Bounds on the lowest ²B₂ and ⁴B₂ levels of Be₃⁹⁺ (isosceles triangle with apex angle 90°, R = 0.4 bohr)

Three electrons move in the continuum around fixed nuclei: Be(1) and Be(3) are each a distance R from Be(2), at an angle of 90°, where R = 0.4. In atomic units Ĥ = h₁ + h₂ + h₃ + 1/r₁₂ + 1/r₁₃ + 1/r₂₃, with h = −∇²/2 − 4/r_Be(1) − 4/r_Be(2) − 4/r_Be(3). Energies omit the nuclear repulsion, 2·16/0.4 + 16/0.5657 ≈ 108.284. The point group is C2v, with Be(1) at (0, 0.28, −0.09), Be(2) at (0, 0, 0.19) and Be(3) at (0, −0.28, −0.09). In each of the sectors ²B₂ (transforming like y) and ⁴B₂, the levels are E₀ ≤ E₁ ≤ …, with each multiplet counted once. Enclose E₀.

Bounds are rounded outwards (lower ones and ρ down, upper ones up). Percentage gaps come from the printed numbers.

The simplest bound unites the centres. With the hydrogen-like g_A = −∇²/2 − 12/r_A, h = (1/3)g_Be(1) + (1/3)g_Be(2) + (1/3)g_Be(3), so dropping the repulsion and filling each g's shells gives at least −162 for doublets (1s² 2s) and −108 for quartets (1s 2s 2p). The states of h below −3.34 are counted by the eigenvalues above 1 of its Birman–Schwinger kernel. Expanding that in 1950 Sturmians, with a bound on the rest, shows that eigenvalue number 31 is at most 0.96, so there are only 30: 13×a₁ + 7×b₂ + 7×b₁ + 3×a₂. Gaussian orbitals |i⟩ approximate those, and 5×a₁ + 2×b₂ + a₂ + 2×b₁ more allow for correlation. Bounds on their residuals prove h ≥ Σ eᵢ|i⟩⟨i| − 3.34(1 − P), where P projects on all 40. These are the main ones used below, with their radius about the centre of charge, their mean inverse distance from each kind of centre (which shows where they sit) and their e:

orbital | √⟨r²⟩ | ⟨1/r_Be(1)⟩ | ⟨1/r_Be(2)⟩ | e
1a₁ | 0.336 | 3.15 | 4.09 | −29.475
1b₂ | 0.473 | 3.33 | 2.29 | −19.449
2a₁ | 0.513 | 2.32 | 3.14 | −16.414
1b₁ | 0.613 | 1.83 | 2.00 | −13.564
3a₁ | 0.86 | 1.46 | 1.72 | −11.102
4a₁ | 0.86 | 1.64 | 1.44 | −8.881
2b₂ | 0.93 | 1.43 | 1.42 | −8.482
1a₂ | 0.95 | 1.31 | 1.25 | −7.923
3b₂ | 1.1 | 1.28 | 1.13 | −7.892
5a₁ | 1.0 | 1.17 | 1.25 | −7.532

Without repulsion a configuration has its bare energy, the sum of its e. Bazley's projection restores part of the repulsion: by Cauchy–Schwarz, 1/r₁₂ is at least the operator that is (Q r₁₂ Q)⁻¹ on a set Q of orbital pairs and 0 elsewhere. One use of it is to split Ĥ into pairs, as half the sum of hᵢ + hⱼ + 2/rᵢⱼ. Each term is then above −45.375 (³B₂) as a triplet and −53.553 (¹A₁) as a singlet. That gives (3/4)(−45.375 − 53.553) ≥ −74.196 for doublets, which have on average 3/2 pairs of each kind, and (3/2)(−45.375) ≥ −68.063 for quartets, whose three pairs are all triplets. With the three projected repulsions kept together, a state with an electron outside P is only known to lie above the other two electrons' bound plus that electron's −3.34. That is a ceiling on the bounds, at −56.197 − 3.34 = −59.537 for doublets and −47.131 − 3.34 = −50.471 for quartets. With all pairs in Q, the sectors with the lowest bounds are:

sector | lowest configuration | bare | configurations | E₀ ≥
²B₂ | (1a₁)² 1b₂ | −29.475 − 29.475 − 19.449 = −78.399 | 5325 | −71.675
²A₁ | (1a₁)² 2a₁ | −29.475 − 29.475 − 16.414 = −75.364 | 5790 | −68.772
²B₁ | (1a₁)² 1b₁ | −29.475 − 29.475 − 13.564 = −72.514 | 5325 | −66.402
²A₂ | (1a₁)² 1a₂ | −29.475 − 29.475 − 7.923 = −66.873 | 4880 | −61.852
⁴B₂ | 1a₁ 1b₂ 2a₁ | −29.475 − 19.449 − 16.414 = −65.338 | 2487 | −60.128
⁴A₂ | 1a₁ 1b₂ 1b₁ | −29.475 − 19.449 − 13.564 = −62.488 | 2362 | −57.563
⁴B₁ | 1a₁ 2a₁ 1b₁ | −29.475 − 16.414 − 13.564 = −59.453 | 2487 | −54.581
⁴A₁ | 1a₁ 1b₂ 2b₂ | −29.475 − 19.449 − 8.482 = −57.406 | 2544 | −53.372

The next bare energies in ²B₂ are (1a₁)² 2b₂ at −67.432, (1a₁)² 3b₂ at −66.842 and 1a₁ 1b₂ 2a₁ at −65.338. The next bare energies in ⁴B₂ are 1a₁ 1b₂ 3a₁ at −60.026, 1a₁ 1b₂ 4a₁ at −57.805 and 1a₁ 1b₂ 5a₁ at −56.456. With Q limited to pairs of the lowest orbitals (40 s in all), the ceiling and the first two levels' bounds are:

orbitals | ²B₂ ceiling | E₀ ≥ | E₁ ≥ | ⁴B₂ ceiling | E₀ ≥ | E₁ ≥
2 | −59.913 | −72.489 | −65.056 | −50.656 | −63.731 | −58.419
3 | −59.867 | −72.428 | −65.010 | −50.652 | −60.640 | −58.415
4 | −59.854 | −72.415 | −64.997 | −50.652 | −60.640 | −58.415
6 | −59.789 | −72.278 | −64.932 | −50.608 | −60.564 | −56.136
9 | −59.778 | −72.193 | −62.740 | −50.582 | −60.499 | −56.068
13 | −59.764 | −72.176 | −62.725 | −50.581 | −60.448 | −56.053
30 | −59.731 | −72.099 | −62.628 | −50.560 | −60.391 | −55.951
35 | −59.699 | −71.994 | −62.547 | −50.540 | −60.295 | −55.914
40 | −59.537 | −71.675 | −62.334 | −50.471 | −60.128 | −55.742

For a normalized ψ of K symmetrized correlated Gaussians, λ = ⟨Ĥ⟩ is an upper bound and r = (Ĥ − λ)ψ is the residual. If λ < ρ ≤ E₁, then (Ĥ − E₀)(Ĥ − ρ) ≥ 0, which gives Temple's E₀ ≥ λ − ‖r‖²/(ρ − λ). Even with half its kinetic energy, h is certified to stay above −39. So with T the electrons' kinetic energy and any s > 0, Ĥ + c ≥ (T + s)/2 for c = 117 + s/2. Dividing the product by Ĥ + c discounts the residual's short wavelengths, and gives the weighted bound E₀ ≥ λ − μ(ρ + c)/(ρ − λ) for a certified μ ≥ 2⟨r|(T + s)⁻¹|r⟩. Both norms are rounded up far enough to cover the rounding of λ.

²B₂ has ρ = −62.34, s = 20 and c = 127:

K | λ | ‖r‖² | μ | Temple's bound | weighted bound | seconds
2 | −69.620 | 380 | 2.84 | −121.9 | −94.845 | 0.2
4 | −70.593 | 272 | 1.19 | −103.6 | −79.917 | 0.4
8 | −71.009 | 211 | 0.547 | −95.4 | −75.089 | 1
16 | −71.191 | 144 | 0.242 | −87.5 | −72.959 | 2.3
32 | −71.278 | 93.3 | 0.0818 | −81.8 | −71.870 | 6.0
64 | −71.305 | 54.9 | 0.0234 | −77.43 | −71.474 | 20
128 | −71.3130 | 27.3 | 0.00572 | −74.36 | −71.3543 | 80

In the last row ρ − λ = 8.9730, so the weighted bound subtracts 0.00572·64.66/8.9730 ≤ 0.0413.

⁴B₂ has ρ = −55.75, s = 20 and c = 127:

K | λ | ‖r‖² | μ | Temple's bound | weighted bound | seconds
2 | −57.494 | 370 | 3.28 | −269.7 | −191.497 | 0.1
4 | −58.917 | 305 | 1.69 | −155.3 | −96.938 | 0.3
8 | −59.570 | 212 | 0.719 | −115.1 | −72.981 | 0.7
16 | −59.834 | 154 | 0.289 | −97.6 | −64.876 | 2.2
32 | −59.942 | 95.0 | 0.0931 | −82.7 | −61.525 | 6.1
64 | −59.977 | 52.7 | 0.0253 | −72.5 | −60.404 | 20
128 | −59.986 | 25.2 | 0.00614 | −65.94 | −60.090 | 74

In the last row ρ − λ = 4.236, so the weighted bound subtracts 0.00614·71.25/4.236 ≤ 0.104.

Here are the lower bounds together. In brackets is each one's gap to the best upper bound, relative to the ionization energy (the ion's ground energy, from a separate trial function, less this level's upper bound: −55.994 + 71.313 = 15.319 for ²B₂) and the mean electron repulsion (5.167 for ⁴B₂).

method | ²B₂ | ⁴B₂
united centres | −162 (592%) | −108 (929%)
bare | −78.399 (46%) | −65.338 (104%)
pairs | −74.196 (19%) | −68.063 (156%)
Bazley, 40 orbitals | −71.675 (2.4%) | −60.128 (2.7%)
Temple | −74.36 (20%) | −65.94 (115%)
weighted | −71.3543 (0.27%) | −60.090 (2.0%)
E₀ ∈ | [−71.3543, −71.3130] | [−60.090, −59.986]

⁴B₂ − ²B₂ is in [11.2230, 11.3683], and the first row whose bound on ⁴B₂ proves that order is "bare". Adding at least 108.284 for the centres puts ²B₂ above 36.929, at least 60.929 above separated ground-state Be³⁺ + Be³⁺ + Be³⁺ (−8 − 8 − 8 = −24). Adding at least 108.284 for the centres puts ⁴B₂ above 48.194, at least 72.194 above separated ground-state Be³⁺ + Be³⁺ + Be³⁺. The lowest doublet is ²B₂, as the same methods give ²A₁ ≥ −68.772, ²B₁ ≥ −66.402 and ²A₂ ≥ −61.852. The lowest quartet is ⁴B₂, as the same methods give ⁴A₂ ≥ −57.563, ⁴B₁ ≥ −54.581 and ⁴A₁ ≥ −53.372. The last trial functions have these means, which are not bounds (Σ runs over the electrons or their pairs, and equivalent centres are averaged):

state | kinetic energy | r₁₂ | Σ1/rᵢⱼ | Σ1/r_Be(1) | Σ1/r_Be(2)
²B₂ | 37.207 | 0.562 | 6.792 | 9.377 | 10.074
⁴B₂ | 40.104 | 0.672 | 5.167 | 8.566 | 9.182